A two-dimensional donor in a 135° sector: Temple and Lehmann bounds

In effective atomic units, H = −½∇² − 1/r acts in the 2D continuum region r < 2, 0 < φ < 3π/4, with ψ = 0 at r = 2 and ψ = 0 on the flat part of the boundary. The wave function is regular at r = 0. Enclose E, the second level with the angular factor sin(4φ/3). Levels are counted within that sector.

Bounds, including intermediate ones, are rounded outwards (lower ones down, upper ones up). Gaps and percentages come from the printed numbers.

If E < ρ ≤ E₃, the third level, then (H − E)(H − ρ) ≥ 0. That gives Temple's E ≥ ⟨H⟩ − variance/(ρ − ⟨H⟩) whenever ⟨H⟩ < ρ. Removing the wall at r = 2 lowers every level, to the Coulomb level n = 4/3 + 5/2 = 23/6, so E₃ ≥ −1²/(2·(23/6)²) ≥ −0.03403. A share 0.1 of the kinetic energy holds −1/r above its level n = 11/6, −(18/121)/0.1. The other 0.9 sees the empty cavity, whose third level exceeds 14.21, so E₃ ≥ 0.9·14.21 − (18/121)/0.1 ≥ 11.30. The tangent 1/r ≤ (7/18)/r² + 9/14 turns the empty cavity's Bessel order 4/3 into 1. That function's third positive zero exceeds 10.173, so E₃ ≥ 10.173²/8 − 9/14 ≥ 12.29. Rounding down, take ρ = 12.2.

The angular factor is an eigenfunction of the angular Laplacian with eigenvalue −16/9. Put r = 2x and write the radial function as r^(4/3) f(x). On 0 < x < 1,
  Hf = [−3x f″ − 11f′ − 12f]/(24x).
The measure is x^(11/3) dx, and f needs f(1) = 0. The first four basis functions are
  f₁ = 1 − x,  Hf₁ = −(1/24)/x + 1/2
  f₂ = x − x²,  Hf₂ = −(11/24)/x + 2/3 + ½x
  f₃ = x² − x³,  Hf₃ = −7/6 + (13/8)x + ½x²
  f₄ = x³ − x⁴,  Hf₄ = −(17/8)x + (17/6)x² + ½x³
i, j | ⟨fᵢ, fⱼ⟩ | ⟨fᵢ, Hfⱼ⟩ | ⟨Hfᵢ, Hfⱼ⟩
1, 1 | 27/2380 | 345/20944 | 5069/118272
1, 2 | 27/3910 | 111/9520 | 96847/2010624
2, 2 | 27/5980 | 2211/218960 | 58747/913920
1, 3 | 27/5980 | 543/62560 | 128063/2513280
2, 3 | 27/8671 | 6861/813280 | 75511/1051008
3, 3 | 27/12064 | 5271/693680 | 1648267/19518720
1, 4 | 27/8671 | 321/47840 | 16267/309120
2, 4 | 27/12064 | 9759/1387360 | 306331/4018560
3, 4 | 27/16240 | 3711/554944 | 3084637/33296640
4, 4 | 27/21280 | 2589/422240 | 3473581/33296640

The 2×2 secular equation 149688ε² − 1180728ε + 1285999 = 0 has roots 1.3051 and 6.5829 (rounded up), so E ≤ 6.5829. Lehmann's vector, which maximizes the Temple bound, is near
  f = 3f₁ − 5f₂ = 3 − 8x + 5x²,
  Hf = (13/6)/x − 11/6 − (5/2)x,
with ⟨H⟩ = 265655/40788 ≈ 6.51 and variance 27.66. Subtracting 27.66/5.69 ≈ 4.86 gives E ≥ 1.65.
The 3×3 secular equation ε³ − 22.8672ε² + 120.649ε − 120.621 ≈ 0 has roots 1.3035, 5.9130 and 15.651 (rounded up), so E ≤ 5.9130. Lehmann's vector is near
  f = 5f₁ − 13f₂ + 7f₃ = 5 − 18x + 20x² − 7x³,
  Hf = (23/4)/x − 43/3 + (39/8)x + (7/2)x²,
with ⟨H⟩ ≈ 5.9155 and variance 2.901. Subtracting 2.901/6.285 ≈ 0.4616 gives E ≥ 5.453.
The 4×4 secular equation ε⁴ − 50.7709ε³ + 727.271ε² − 3238.60ε + 3094.67 ≈ 0 has roots 1.3031, 5.7979, 13.641 and 30.030 (rounded up), so E ≤ 5.7979. Lehmann's vector is near
  f = 5f₁ − 27f₃ + 20f₄ = 5 − 5x − 27x² + 47x³ − 20x⁴,
  Hf = −(5/24)/x + 34 − (691/8)x + (259/6)x² + 10x³,
with ⟨H⟩ ≈ 5.846 and variance 0.7296. Subtracting 0.7296/6.354 ≈ 0.115 gives E ≥ 5.731.

More polynomials close the gap, which is given relative to Δ = E₃ − E ≈ 7.03:
functions | Ritz upper | Temple with Ritz's vector | Lehmann lower | gap/Δ | seconds
2 | 6.6 | 1.6 | 1.6 | 0.71 | 0.002
3 | 5.92 | 5.41 | 5.48 | 0.063 | 0.002
4 | 5.798 | 5.575 | 5.738 | 0.0085 | 0.004
5 | 5.7821 | 5.7721 | 5.7780 | 5.8e-4 | 0.005
7 | 5.781264 | 5.781224 | 5.781244 | 2.8e-6 | 0.009
9 | 5.781262152 | 5.781262101 | 5.781262128 | 3.4e-9 | 0.01

The lower bound that each floor gives, with four functions (the last is min Hψ/ψ for a polynomial with two nodes):
floor | ρ | Lehmann
free atom | −0.03403 | no bound
shared kinetic energy | 11.3 | 5.7204
inverse-square tangent | 12.29 | 5.7404
local energy | 12.81 | 5.7496
At ρ = 12.2, raising the lower bound from 5.738 to 5.781262128 closes 72% of the 4-function gap.

Local-energy bounds on the same level with ∂ψ/∂r = −σψ at r = 2:
σ | lower | upper
0 | 3.0847 | 3.0848
0.5 | 3.3524 | 3.3525
5 | 4.7439 | 4.7440
∞ (ψ = 0) | 5.7812 | 5.7813